The best order of 4 unequal inverse-square repellers in a linear harmonic trap

4 classical particles move on the x axis: 1 of kind A (charge q = 1, trap energy 1.5x²), 1 of kind B (charge q = 3, trap energy 0.5x²), 1 of kind C (charge q = 3, trap energy x²) and 1 of kind D (charge q = 4, trap energy x²). A pair at distance r adds qq′/r². Find the order in the ground state, and enclose its energy E₀.

Bounds, including the cost of other orders, are rounded outwards (lower ones down, upper ones up), and the closest rival's energy down and its slack up. Percentages come from the printed bounds.

Clusters first. Write each trap energy as kx²/2. The k total 8, so Lagrange's identity bounds the trap energy below by Σ_pairs kk′r²/16, and each pair can be minimized alone.
pair | number | energy | best r | minimum
AB | 1 | (3/16)r² + 3/r² | 2 | 1.5000
AC | 1 | (3/8)r² + 3/r² | 1.682 | 2.1213
AD | 1 | (3/8)r² + 4/r² | 1.807 | 2.4495
BC | 1 | (1/8)r² + 9/r² | 2.913 | 2.1213
BD | 1 | (1/8)r² + 12/r² | 3.13 | 2.4495
CD | 1 | (1/4)r² + 12/r² | 2.632 | 3.4641
So E₀ ≥ 14.10. The sum of a triple's three such pair energies has the minimum (certified as below) BAC 5.887 (×1), BAD 6.512 (×1), CAD 8.350 (×1), BCD 9.165 (×1). Each pair lies in 2 triples, and dividing the total by 2 gives E₀ ≥ 14.95.

In a fixed order each pair energy is convex in x′ − x, so it lies above its tangent at trial positions, a constant force 2qq′/r³. The particles then decouple. With G the net force on one from the others, minimizing kx²/2 − Gx gives E ≥ E_trial − Σ (kx − G)²/(2k) for that whole order. Take BCAD at −2.9, −0.9, 0.3, 1.8. For each later particle, a row gives the distance, the pair energy and the force on that particle.
B₁ | 2, 2.25, 2.25 | 3.2, 0.293, 0.183 | 4.7, 0.543, 0.231
C₂ | 1.2, 2.083, 3.472 | 2.7, 1.646, 1.219
A₃ | 1.5, 1.778, 2.37
particle | G | kx | slack
B₁ | −2.664 | −2.9 | 0.028
C₂ | −2.441 | −1.8 | 0.10
A₃ | 1.285 | 0.9 | 0.025
D₄ | 3.82 | 3.6 | 0.012
The rows' pair energies sum to 3.086 + 3.729 + 1.778, and the trap adds 8.390. The minimum for BCAD is therefore in [16.81, 16.99].

trial for BCAD | lower | upper | gap/E₀
equal spacing 1.6 from −2.8, matched to the equilibrium | 9.8 | 17.9 | 48%
equilibrium rounded to 0.1 | 16.81 | 16.99 | 1.1%
equilibrium rounded to 0.01 | 16.9628 | 16.9640 | 0.0071%
equilibrium rounded to 0.001 | 16.963780 | 16.963792 | 7.1×10⁻⁵%
Measured from the final upper bound, the cluster bounds leave 17% and 12%.

The closest rival, BDAC, taken at −3, −0.9, 0.4, 1.8, has the unbalanced forces 0.093, −0.469, 0.407, −0.031, so it can't go below its energy less its slack, 17.704 − 0.088 = 17.616. Certifying all 12 orders (up to reflection) at their equilibria, in interval arithmetic, took 0.02 s.
rank | order | spacings | E, at least
1 | BCAD | 1.95, 1.24, 1.51 | 16.963789
2 | BDAC | 2.08, 1.34, 1.39 | 17.696
3 | BACD | 1.62, 1.18, 1.84 | 17.937
4 | BADC | 1.63, 1.28, 1.81 | 18.72
5 | CBAD | 1.63, 1.19, 1.49 | 19.95
6 | CABD | 1.36, 1.17, 1.79 | 20.16
7 | ACDB | 1.11, 1.69, 2.03 | 21.57
8 | ADCB | 1.20, 1.70, 1.90 | 21.64
9 | ACBD | 1.09, 1.52, 1.74 | 24.30
10 | ABCD | 1.05, 1.51, 1.79 | 24.39
11 | ADBC | 1.18, 1.65, 1.58 | 25.14
12 | ABDC | 1.05, 1.62, 1.75 | 25.43
The first equilibrium's energy is at most 16.963790. So 16.963789 ≤ E₀ ≤ 16.963790, and the ground state is BCAD. Any inequivalent order costs at least 0.73 more, about 4.3% of E₀.